Temple and Schur bounds for Fe₄ as a square with coupled diagonals

All 4 sites are Fe³⁺ (s = 5/2). H = Σ J Sᵢ·Sⱼ over 6 bonds (model values, cm⁻¹):
J = 44 on 1–4
J = 40 on 1–2, 1–3, 2–3, 3–4
J = 20 on 2–4
Bound E(S), the lowest energy of total spin S, and find the ground state's spin.

Bounds are rounded outwards (lower ones down, upper ones up), and the squared elements w and the terms of Schur's sum are rounded up. Errors and differences come from the printed numbers.

With S(…) summing spins, H is H₀ = 20 S₂·S₄ + 40 S₁·S(2,4) + 40 S(1,2,4)·S₃ plus V = 4 S₁·S₄. If S(2,4) and S(1,2,4) have spins a and b, H₀ has Kambe's levels ε = −10 a(a+1) + 20 S(S+1) − 525. Also 4 S₁·S₄ ≥ −4×(5/2)×(5/2 + 1) = −35.

By Weyl, a sector's nth level is at least its nth ε − 35; ρ is this bound for n = 2. Its first Kambe state has ⟨H⟩ = η ≥ E, where each bond of V adds J × projection factors × the dot product of the groups it joins. V's squared elements w to other states follow from 6j symbols, and only nonzero ones are listed. Temple gives E ≥ η − Σw/(ρ − η) if η < ρ. The Schur complement gives E ≥ L if L < ρ and Σ w/(ε − 35 − L) ≤ η − L.

S = 0, 6 multiplets: (a, b) = (5, 5/2) at ε = −825, (4, 5/2) at −725, (3, 5/2) at −645, (2, 5/2) at −585, …
  η = −825 + 4×(1/2)×(−15) = −855, and ρ = −760.
  To (4, 5/2) at −725: w = 4²×275/144 < 30.56
  Temple: E ≥ −855 − 30.56/95 ≥ −855.322.
  Schur: L = −855.321 works, as 30.56/95.321 ≤ 0.3207 ≤ 0.321.

S = 1, 15 multiplets: (a, b) = (5, 5/2) at ε = −785, (5, 7/2) at −785, (4, 3/2) at −685, (4, 5/2) at −685, …
  η = −785 + 4×(1/2)×(−15) = −815. The lowest ε is degenerate, so Weyl's E ≥ −820 stands.

Diagonalization certifies −855.27838 ≤ E(0) ≤ −855.27837. Errors from that upper end, relative to η − E ≈ −855 + 855.27837 = 0.27837, with Schur and Ritz keeping the lowest Kambe states exactly:
  Weyl: ≥ −860 (1696%)
  Temple: ≥ −855.322 (16%)
  1 state: ≥ −855.321 (15%), ≤ −855 (100%)
  2 states: ≥ −855.27855 (0.065%), ≤ −855.2770 (0.49%)
  3 states: ≥ −855.27838 (<0.01%), ≤ −855.27836 (<0.01%)
Second-order perturbation theory, −855 − 30.56/100 ≈ −855.306, is too low by 9.9% of η − E.

For other spins Weyl gives E(2) ≥ −740 from (5, 5/2), E(3) ≥ −620 from (5, 5/2), E(4) ≥ −460 from (5, 5/2), and no less for the rest. So S = 0 is lowest, by between −820 + 855.27837 = 35.27837 and −815 + 855.27838 = 40.27838 cm⁻¹.